Entropy of a five-state model with exclusions on the square lattice

Each site of the infinite square lattice is in one of the states a, b, c, d, e. Nearest neighbours may not form the pairs bd, be, cd, ce or ee, in either order. All allowed configurations have weight 1. Bound κ = lim Z^(1/N), where Z sums these weights on a rectangle of N sites with free boundaries. The entropy per site is ln κ.

Bounds are rounded outwards (lower ones down, upper ones up), and the gaps between them come from the printed numbers.

Let λₙ and μₙ be the growth factors of Z per row on an open strip and on a cylinder, with rows of n sites. Building Z column by column instead uses a matrix S that is symmetric, because the weights are mirror symmetric. Rayleigh's principle for S, with half of a strip as trial vector, gives κ^(n−m) ≥ λₙ/λₘ for odd m < n, and tr Sⁿ gives κⁿ ≤ μₙ for even n (Calkin–Wilf).

Each growth factor is the top eigenvalue of a transfer matrix T. Rows equivalent under spatial symmetry or exchanging b with c form one class, as do those joined by a slash, which continue alike. Entry (i, j) sums the weights of all rows of class j that can follow one of class i. Rows that are forbidden, or that nothing can follow, are left out.

Strip of 1, on a, b, d, e: T = [1 2 1 1; 1 2 0 0; 1 0 1 1; 1 0 1 0] has the characteristic factor x⁴ − 4x³ + 6x + 2, so λ₁ ≈ 3.4458.
Strip of 2, on aa, ab, ad, ae, bb/bc, dd, de: T = [1 4 2 2 4 1 2; 1 4 1 1 4 0 0; 1 2 2 2 0 1 2; 1 2 2 1 0 1 1; 1 4 0 0 4 0 0; 1 0 2 2 0 1 2; 1 0 2 1 0 1 1] maps (38, 30, 22, 19, 26, 16, 13) to (386, 303, 222, 190, 262, 162, 130), so 190/19 ≤ λ₂ ≤ 386/38. Numerically, λ₂ ≈ 10.091. Closing it changes nothing, so μ₂ = λ₂.
Cylinder of 3, on aaa, aab, aad, aae, abb/abc, add, ade, bbb/bbc, ddd, dde: T = [1 6 3 3 12 3 6 8 1 3; 1 6 2 2 12 1 2 8 0 0; 1 4 3 3 4 3 6 0 1 3; 1 4 3 2 4 3 4 0 1 2; 1 6 1 1 12 0 0 8 0 0; 1 2 3 3 0 3 6 0 1 3; 1 2 3 2 0 3 4 0 1 2; 1 6 0 0 12 0 0 8 0 0; 1 0 3 3 0 3 6 0 1 3; 1 0 3 2 0 3 4 0 1 2] maps (47, 41, 23, 21, 38, 15, 13, 37, 12, 10) to (1342, 1174, 660, 603, 1089, 426, 369, 1045, 344, 287), so 1045/37 ≤ μ₃ ≤ 603/21. Numerically, μ₃ ≈ 28.543.

Each eigenvalue lies between a Rayleigh quotient and the largest ratio (Tv)ᵢ/vᵢ of a positive vector (Collatz–Wielandt), and what follows uses those enclosures unrounded, or the exact values. The table takes the best m, and gives the least gap so far in ln κ over the entropy, Δ ≈ 1.11 per site. The time at n = 5 includes finding μ₅.
n | m | κ ≥ | κ ≤ | gap/Δ | time
2 | 1 | 2.9286 | 3.1768 | 7.3% | <0.01 s
3 | 1 | 2.9627 | – | 6.3% | <0.01 s
4 | 3 | 3.0172 | 3.0438 | 0.79% | 0.02 s
5 | 3 | 3.0227 | – | 0.63% | 0.08 s
6 | 5 | 3.0333 | 3.0380 | 0.14% | 0.6 s
7 | 5 | 3.0344 | – | 0.11% | 0.6 s
8 | 7 | 3.03660 | 3.03744 | 0.025% | 17 s

The trial vector may also weight the states a, b, c, d, e along each side of the strip: (2, 2, 2, 1, 1) lifts √(λ₃/λ₁) from 2.96275 to 3.03647, and (1, 2, 0, 1, 0) lifts √(λ₅/λ₃) from 3.02278 to 3.03713.

Altogether 3.03713 ≤ κ ≤ 3.03744, so 1.11091 ≤ ln κ ≤ 1.11102. With activities exp(∓0.05) for state a, μ₈ gives κ ≤ 2.98313 and κ ≤ 3.09513. By convexity, with κ ≥ 3.03713, its share ρ of the sites obeys 0.358 ≤ ρ ≤ 0.379.